Ground state of 3 logarithmic charges on the interval (0, 1) beside 2 fixed charges

3 classical unit charges move on the interval (0, 1), with the pair energy −ln|x − x′|. Each also has the energy U(x) = −(3/2) ln|x| − 3 ln|x − 1|, from a charge 3/2 fixed at 0 and a charge 3 fixed at 1. Find the lowest energy E₀, and how close small clusters come to it from below.

Bounds are rounded outwards (lower ones down, upper ones up). Gaps come from the printed bounds.

With the order fixed, every term is convex, so the energy lies above its tangent plane and a stationary point is that sector's minimum. Following Stieltjes, let y = Π(x − x_i). The force on x_i from the other mobile charges is y″/(2y′), and must equal U′ = −(3/2)/x − 3/(x − 1). So (x² − x)y″ + (9x − 3)y′ vanishes at all 3 zeros of y, and is a multiple of y. The leading power fixes the factor as 33.

The operator acts as x ↦ 9x − 3, x² ↦ 20x² − 8x, x³ ↦ 33x³ − 15x². Matching powers from the top, each coefficient is the one before times −15/13, −1/3, −1/11, so y is proportional to the shifted Jacobi polynomial 143x³ − 165x² + 55x − 5, with zeros at 0.149, 0.371, 0.635.

The energy needs only symmetric functions. The discriminant Π(x_i − x_j)² is 2⁴·5²·7·11⁻²·13⁻⁴, while |y(0)| = 5·11⁻¹·13⁻¹ and |y(1)| = 2²·7·11⁻¹·13⁻¹. So
E₀ = −8 ln 2 − 2.5 ln 5 − 3.5 ln 7 + 5.5 ln 11 + 6.5 ln 13,
which lies between 13.481137 and 13.481138.

Cluster bounds, for comparison. Averaging over all subsets of m charges, E is 6/(m(m − 1)) times the mean energy of a subset in the weaker field tU, with t = (m − 1)/2. The same equation gives a subset's minimum. The last column is the gap per pair, relative to the unit coupling.
m | t | polynomial | best positions | minimum | factor | lower bound | gap
2 | 1/2 | 143x² − 110x + 15 | 0.177, 0.592 | 4.20830 | 3 | 12.624 | 29%